A moment bootstrap for the Hubbard model on the square lattice with diagonal bonds at n = 5/4

Spin-½ electrons move on an infinite two-dimensional lattice. The bond vectors, in the lattice basis, are of two types:
  α (sides): (1,0), (0,1), with t = 1
  β (diagonals): (1,1), (1,−1), with t = −0.3
Each site has eight bonds.

  H = −Σ_bonds t T_ij + Σ_sites U d_i,

with T_ij = Σ_σ (c†_iσ c_jσ + h.c.), n_i = n_i↑ + n_i↓ and d_i = n_i↑ n_i↓. Here U = 10. There are n = 5/4 electrons per site, and e is the ground-state energy per site. Which families of operators raise the lower bound on e most?

Bounds on e are rounded outwards (lower ones down, upper ones up). Gaps and percentages come from the rounded bounds.

For any operators O_a, the matrix ⟨O_a† O_b⟩ is positive semidefinite. The expectation values (moments) of a ground state averaged over the symmetries of H obey this. So the least energy of all symmetric moments that do, and that have the given density, is a lower bound, which a sum of squares certifies. Sites are named by position, so 10 is the site at (1,0). The equation of motion
  [c↑(11), H] = 0.3 [c↑(00) + c↑(02) + c↑(20) + c↑(22)] − [c↑(01) + c↑(10) + c↑(12) + c↑(21)] + 10 n↓(11) c↑(11)
suggests which O to try.

Positive density matrices on single bonds, kept throughout, give e ≥ −0.4349. At that optimum the amplitudes g = ⟨c†_i↑ c_j↑⟩ around a site have Σg² = 8 × 0.3503² ≈ 0.982, above Pauli's limit ⟨n↑⟩(1 − ⟨n↑⟩) = 0.625 × 0.375 ≈ 0.234. Operators are taken from windows: those of radius 0 to 3, counted in bonds, around the sites 00 01 10 hold 3, 15, 35 and 63 sites. Taking as O every c_i and c†_i in the largest window gives 0.7852. That optimum has Σg² = 4 × 0.196² + 4 × 0.083² ≈ 0.181. The site is empty, spin up, spin down or doubly occupied with probabilities 0.005, 0.370, 0.370 and 0.255, for which Cauchy–Schwarz allows 0.370(√0.005 + √0.255)² ≈ 0.123, so no state has these moments. Adding b_iσ = (2n_i,−σ − 1)c_iσ gives 1.2537. With windows of radius 0, 1, 2 and 3 this bound is 0.0092, 1.2251, 1.2494 and 1.2537.

Upper bounds come from trial states. Uncorrelated sites, filled at random so as to minimize just the on-site terms, have energy 2.5. A Hartree–Fock state in a quadrupled cell (local spins up to 0.34, hardly any net spin) gives e ≤ 1.7621. Separate strips holding 3/4 of the bonds, in matrix-product states of bond dimension 120, give e ≤ 1.6082. A gap is the distance from a lower bound to 1.6082, relative to the energy 2.5 − 1.6082 = 0.8918 gained over the uncorrelated sites.

Each round now tries every remaining family and keeps the best. One-site operators fill the window of radius 1, and the others that of radius 0, which has 3 bonds. Here a pair i, j is a bond; a triple i, j, k is any three connected sites; ñ_i = n_i − 1; S is the spin. Adjoints and all spin components are included. The 4-site ρ is the density matrix of the sites 00 01 10 11. A ground state also has ⟨[H, O]⟩ = 0, which is tried for number-conserving O of low degree whose equation needs no new moments. Each entry is the rise of the rounded lower bound, in percent of the distance 0.3545 from 1.2537 to the upper bound, and 0 stands for anything under 0.05.
family | new moments at first | round 1 | round 2 | round 3 | round 4 | round 5 | round 6
{n_i, n_i², S_i, c†_i c_j} | 60 | 0 | 0.2 | 0 | 0 | 0 | 0
{c_i c_i, c_i c_j} | 21 | 0 | 0 | 0 | 0 | 0 | 0
ñ_i c_j | 145 | 1.7 | 1.2 | 0.3 | 0.4 | kept | kept
S_i c_j | 146 | 10.1 | kept | kept | kept | kept | kept
c†_i c_j c_j | 148 | 1.4 | 1.1 | 0.3 | 0.3 | 0.4 | kept
S_i S_j | 2 | 0 | 0 | 0 | 0 | 0 | 0
S_i b_j | 146 | 6.9 | 3.5 | kept | kept | kept | kept
c†_i c_j c_k | 370 | 0.1 | 0.2 | 0.1 | 0.1 | 0.2 | 0.2
ñ_i ñ_j c_k | 203 | 0 | 0 | 0 | 0.1 | 0 | 0
c_i c_j c_k | 3 | 0 | 0 | 0 | 0 | 0 | 0
4-site ρ | 157 | 1.5 | 1.3 | 0.5 | kept | kept | kept
⟨[H, O]⟩ = 0 | 0 | no equations | no equations | no equations | no equations | no equations | 2.8
Once c†_i c_j c_j is in, the gain from ⟨[H, O]⟩ = 0 grows from 0% to 2.8%.

In the ladder each row adds to those above it. The last columns are some uncertified means at one optimum. Sums and limits use their unrounded values.
added | moments | largest matrix | seconds for this solve alone | lower bound | gap | d_i | T_ij on α | T_ij on β | S_i·S_j on α | S_i·S_j on β | Σg² | its Cauchy–Schwarz limit
bonds only | 18 | 4 | <0.1 | −0.4349 | 229% | 0.321 | 1.401 | −1.401 | −0.269 | −0.269 | 0.982 | 0.211
c_i | 51 | 63 | 0.1 | 0.7852 | 92% | 0.255 | 0.784 | −0.331 | −0.367 | −0.158 | 0.181 | 0.123
b_i | 117 | 126 | 0.8 | 1.2537 | 40% | 0.269 | 0.663 | −0.181 | −0.307 | −0.280 | 0.118 | 0.153
S_i c_j | 263 | 132 | 1 | 1.2896 | 36% | 0.272 | 0.647 | −0.219 | −0.091 | −0.017 | 0.117 | 0.158
S_i b_j | 404 | 138 | 1 | 1.3021 | 34% | 0.273 | 0.644 | −0.229 | −0.112 | −0.015 | 0.117 | 0.159
4-site ρ | 543 | 138 | 2 | 1.3039 | 34% | 0.273 | 0.644 | −0.227 | −0.110 | −0.014 | 0.117 | 0.160
ñ_i c_j | 680 | 144 | 2 | 1.3053 | 34% | 0.273 | 0.644 | −0.227 | −0.111 | −0.017 | 0.116 | 0.160
c†_i c_j c_j | 817 | 150 | 3 | 1.3067 | 34% | 0.273 | 0.643 | −0.226 | −0.109 | −0.018 | 0.116 | 0.160
⟨[H, O]⟩ = 0 | 817 | 150 | 3 | 1.3166 | 33% | 0.271 | 0.635 | −0.212 | −0.107 | −0.035 | 0.112 | 0.157
all the others at once | 1418 | 159 | 6 | 1.3182 | 33% | 0.272 | 0.634 | −0.216 | −0.102 | −0.040 | 0.112 | 0.158
A spin with eight neighbours has Σ_j S_i·S_j ≥ −2.5. In the row 'b_i', a site holds a spin with probability 0.712, which allows −1.780, yet the sum is −2.347. The later rows respect this to 0.01.

From the bound 1.3166 after round 6, leaving out c_i costs 0.3822; b_i costs 0.2448; S_i c_j costs 0.0310; ñ_i c_j costs 0.0116; c†_i c_j c_j costs 0.0113; ⟨[H, O]⟩ = 0 costs 0.0099; S_i b_j costs 0.0044; 4-site ρ costs 0.0016.

The gap 0.2900 of the best bound splits among the terms of H by the difference of their uncertified means:
term | coefficient per site | mean in the bound | in the best trial state | part of the gap
d_i | 10 | 0.2715 | 0.2728 | 0.013
T_ij on α bonds | −2 | 0.6336 | 0.4992 | 0.269
T_ij on β bonds | 0.6 | −0.2160 | −0.2024 | 0.008

Result: 1.3182 ≤ e ≤ 1.6082, a gap of 33%. The best mean-field energy found, 1.7621, is too high by 0.1539 to 0.4439.